Completing the square for a linear-plus-quadratic potential in two dimensions

(a) A particle in two dimensions has H = −∇² + V with V = r² + r/4 (ħ²/2m = 1). E₀ is its lowest energy with angular momentum ℓ = 1. Bound E₀ from below by factorizing H, and from above by a trial state.
(b) As in (a), with V = 2r² + r/4.
(c) As in (a), with V = 4r² + r/4.

Bounds are rounded outwards (lower ones down, upper ones up). Gaps, and the percentages by which bounds miss, come from the rounded numbers as printed.

(a) Writing ψ = re^(iθ)f(r) makes f a radial function in 4 dimensions, with ∇²f = f″ + 3f′/r and weight r³.

For real W(r), integrating ‖f′ + Wf‖² by parts gives H = A†A + U, with A = d/dr + W and U = V + div W − W², where div W = W′ + 3W/r (it is enough to treat f that vanish near r = 0). As A†A ≥ 0, E₀ ≥ inf U, and a number lies under U if the difference can be written with no negative term.

With W = ar, U = (1 − a²)r² + r/4 + 4a, and inf U is largest near a = 1.00. For W = r,
  div W = 4 and W² = r²
  U = r/4 + 4
  U − 4 = r/4 ≥ 0
so E₀ ≥ 4.

With W = br + a, U = (1 − b²)r² + (1/4 − 2ab)r + 4b − a² + 3a/r, and inf U is largest near a = 0.0609 and b = 1.00. For W = r + 1/15,
  div W = 4 + 1/(5r) and W² = r² + 2r/15 + 1/225
  U = 7r/60 + 899/225 + 1/(5r)
  r(U − 43/10) = 7r²/60 − 137r/450 + 1/5 = (7/60)(r − 137/105)² + 131/94500 ≥ 0
so E₀ ≥ 43/10 = 4.3.

Upper bound. The mean energy of any trial state is at least E₀. The state f = e^(−a²r²/2) has ⟨rⁿ⁺²⟩/⟨rⁿ⟩ = (n + 4)/(2a²) and ⟨r⟩ = 3√π/(4a), and kinetic energy 2a². So ⟨H⟩ = 2a² + 2/a² + 3√π/(16a), which has a minimum near a = 1.02, and a = 41/40 gives E₀ ≤ 1681/800 + 3200/1681 + 15√π/82 < 4.32911.

So 4.30000 ≤ E₀ ≤ 4.32911, a gap of 0.67% of the height above the bottom of the well. Numerically (uncertified) E₀ ≈ 4.328876. On the same scale the lower bounds 4.00000 and 4.30000 miss it by 7.6% and 0.67%, and the upper by 0.0054%. In the numerical state, and for the last W, ⟨A†A⟩ makes up 1% of E₀ − 43/10 and ⟨U − 43/10⟩ the other 99%.

(b) With W = ar, U = (2 − a²)r² + r/4 + 4a, and inf U is largest near a = 1.41. For W = 141r/100,
  div W = 141/25 and W² = 19881r²/10000
  U = 119r²/10000 + r/4 + 141/25
  U − 141/25 = 119r²/10000 + r/4 ≥ 0
so E₀ ≥ 141/25 = 5.64.

Upper bound. The state f = e^(−a²r²/2) has ⟨rⁿ⁺²⟩/⟨rⁿ⟩ = (n + 4)/(2a²) and ⟨r⟩ = 3√π/(4a), and kinetic energy 2a². So ⟨H⟩ = 2a² + 4/a² + 3√π/(16a), which has a minimum near a = 1.20, and a = 6/5 gives E₀ ≤ 72/25 + 25/9 + 5√π/32 < 5.93473.

So 5.64000 ≤ E₀ ≤ 5.93473, a gap of 5.0% of the height above the bottom of the well. Numerically (uncertified) E₀ ≈ 5.934569. On the same scale the lower bound misses it by 5.0%, and the upper by 0.0027%. In the numerical state, ⟨A†A⟩ makes up 1% of E₀ − 141/25 and ⟨U − 141/25⟩ the other 99%.

(c) With W = ar, U = (4 − a²)r² + r/4 + 4a, and inf U is largest near a = 2.00. For W = 2r,
  div W = 8 and W² = 4r²
  U = r/4 + 8
  U − 8 = r/4 ≥ 0
so E₀ ≥ 8.

With W = br + a, U = (4 − b²)r² + (1/4 − 2ab)r + 4b − a² + 3a/r, and inf U is largest near a = 0.0310 and b = 2.00. For W = 2r + 1/30,
  div W = 8 + 1/(10r) and W² = 4r² + 2r/15 + 1/900
  U = 7r/60 + 7199/900 + 1/(10r)
  r(U − 14783/1800) = 7r²/60 − 77r/360 + 1/10 = (7/60)(r − 11/12)² + 17/8640 ≥ 0
so E₀ ≥ 14783/1800 > 8.21277.

Upper bound. The state f = e^(−a²r²/2) has ⟨rⁿ⁺²⟩/⟨rⁿ⟩ = (n + 4)/(2a²) and ⟨r⟩ = 3√π/(4a), and kinetic energy 2a². So ⟨H⟩ = 2a² + 8/a² + 3√π/(16a), which has a minimum near a = 1.42, and a = 57/40 gives E₀ ≤ 3249/800 + 12800/3249 + 5√π/38 < 8.23415.

So 8.21277 ≤ E₀ ≤ 8.23415, a gap of 0.26% of the height above the bottom of the well. Numerically (uncertified) E₀ ≈ 8.234119. On the same scale the lower bounds 8.00000 and 8.21277 miss it by 2.8% and 0.26%, and the upper by 0.00038%. In the numerical state, and for the last W, ⟨A†A⟩ makes up under 1% of E₀ − 14783/1800 and ⟨U − 14783/1800⟩ the rest.